A two-electron ZnO quantum dot in a magnetic field

Two electrons move in a continuous plane with ħω₀ = 2 meV of parabolic confinement and a perpendicular field of 5 T. ZnO is modelled by one band with m* = 0.3, dielectric constant 8.5 and |g*| = 2, taking 1 hartree = 27211.4 meV and μ_B = 0.057884 meV/T as exact. Is the ground state a singlet or a triplet?

Bounds on ε, on energies and on the fields at which levels change order are rounded outwards (lower ones down, upper ones up). Percentages come from the printed bounds.

In meV, ½ħω_c = 0.057884 × 5/0.3 = 0.9647333, ħω = √(2² + 0.9647333²) = 2.220520, and the effective hartree is 27211.4 × 0.3/8.5² = 112.9885. So the relative motion is p² + r²/4 + λ/r with λ = √(112.9885/2.220520) = 7.133288. If λ/r raises its lowest level of angular momentum m by ε, the energy is 2.220520(2 + m + ε) − 0.9647333m, less 2 × 0.057884 × 5 = 0.578840 for the triplets of odd m. Only m ≥ 0 can win.

In the free state, Bazley gives ε ≥ min(λ/⟨r⟩, 2), and first order ε ≤ λ⟨r⟩/(2m + 1). The tangent 1/r ≥ 3/2a − r²/2a³ leaves an oscillator.
m | ⟨r⟩ | Bazley | a | tangent | first order
0 | √(π/2) | 2.000 | 2.5 | 4.2800 + 1(√0.0869 − 1), so 3.574 | 8.941
1 | (3/2)√(π/2) | 2.000 | 2.7 | 3.9629 + 2(√0.2752 − 1), so 3.012 | 4.471
2 | (15/8)√(π/2) | 2.000 | 3 | 3.5666 + 3(√0.4716 − 1), so 2.626 | 3.353

Now let f be that state times n powers of r. Rayleigh–Ritz gives upper bounds, and the inner projection λ/r ≥ λ|g⟩⟨g|r|g⟩⁻¹⟨g|, on the functions g = (free Hamiltonian − energy)f, gives lower ones.
m | at λ = 0 | simple bounds | n = 8
0 | 4.441 | [12.377, 24.295] | [13.91502, 13.91503]
1 | 5.118 | [11.806, 15.046] | [12.77751, 12.77752]
2 | 6.953 | [12.783, 14.399] | [13.43140, 13.43141]
The tangent at a = 3.2 puts m = 3 above 12.846 even with the Zeeman term, and rises by about 0.70 for each further m. So the ground state is the m = 1 triplet, with the m = 2 singlet 0.65388 to 0.65390 meV higher. Of the listed m, the simple bounds would leave m = 0, 1 and 2 open.

The first five m have these energies at other fields, where a higher m may lie lower.
B (T) | ħω | λ | m = 0 | m = 1 | m = 2 | m = 3 | m = 4
0 | √(4 + 0²) = 2.000 | 7.516 | [12.847, 12.848] | [13.199, 13.200] | [14.111, 14.112] | [15.365, 15.366] | [16.824, 16.825]
1.25 | √(4 + 0.24118²) = 2.0145 | 7.489 | [12.917, 12.918] | [12.888, 12.889] | [13.711, 13.712] | [14.590, 14.591] | [15.964, 15.965]
2.5 | √(4 + 0.4824²) = 2.057 | 7.411 | [13.127, 13.128] | [12.721, 12.722] | [13.473, 13.474] | [13.998, 13.999] | [15.311, 15.312]
7.5 | √(4 + 1.447²) = 2.469 | 6.765 | [15.090, 15.091] | [13.243, 13.244] | [13.852, 13.853] | [13.143, 13.144] | [14.415, 14.416]
10 | √(4 + 1.929²) = 2.779 | 6.376 | [16.528, 16.529] | [13.990, 13.991] | [14.594, 14.595] | [13.353, 13.354] | [14.695, 14.696]
15 | √(4 + 2.894²) = 3.518 | 5.667 | [19.830, 19.831] | [15.954, 15.955] | [16.639, 16.640] | [14.435, 14.436] | [16.026, 16.027]

These selected pairs of levels provably change order:
m | n | between (T) | width/upper end | time
0 and 1 | 2 | not resolved | – | –
0 and 1 | 3 | 0.75 and 3.58 | 79% | 0.42 s
0 and 1 | 4 | 1.142 and 1.163 | 1.8% | 0.29 s
0 and 1 | 6 | 1.15194 and 1.15195 | 0.00087% | 0.18 s
1 and 3 | 8 | 7.07308 and 7.07309 | 0.00014% | 0.25 s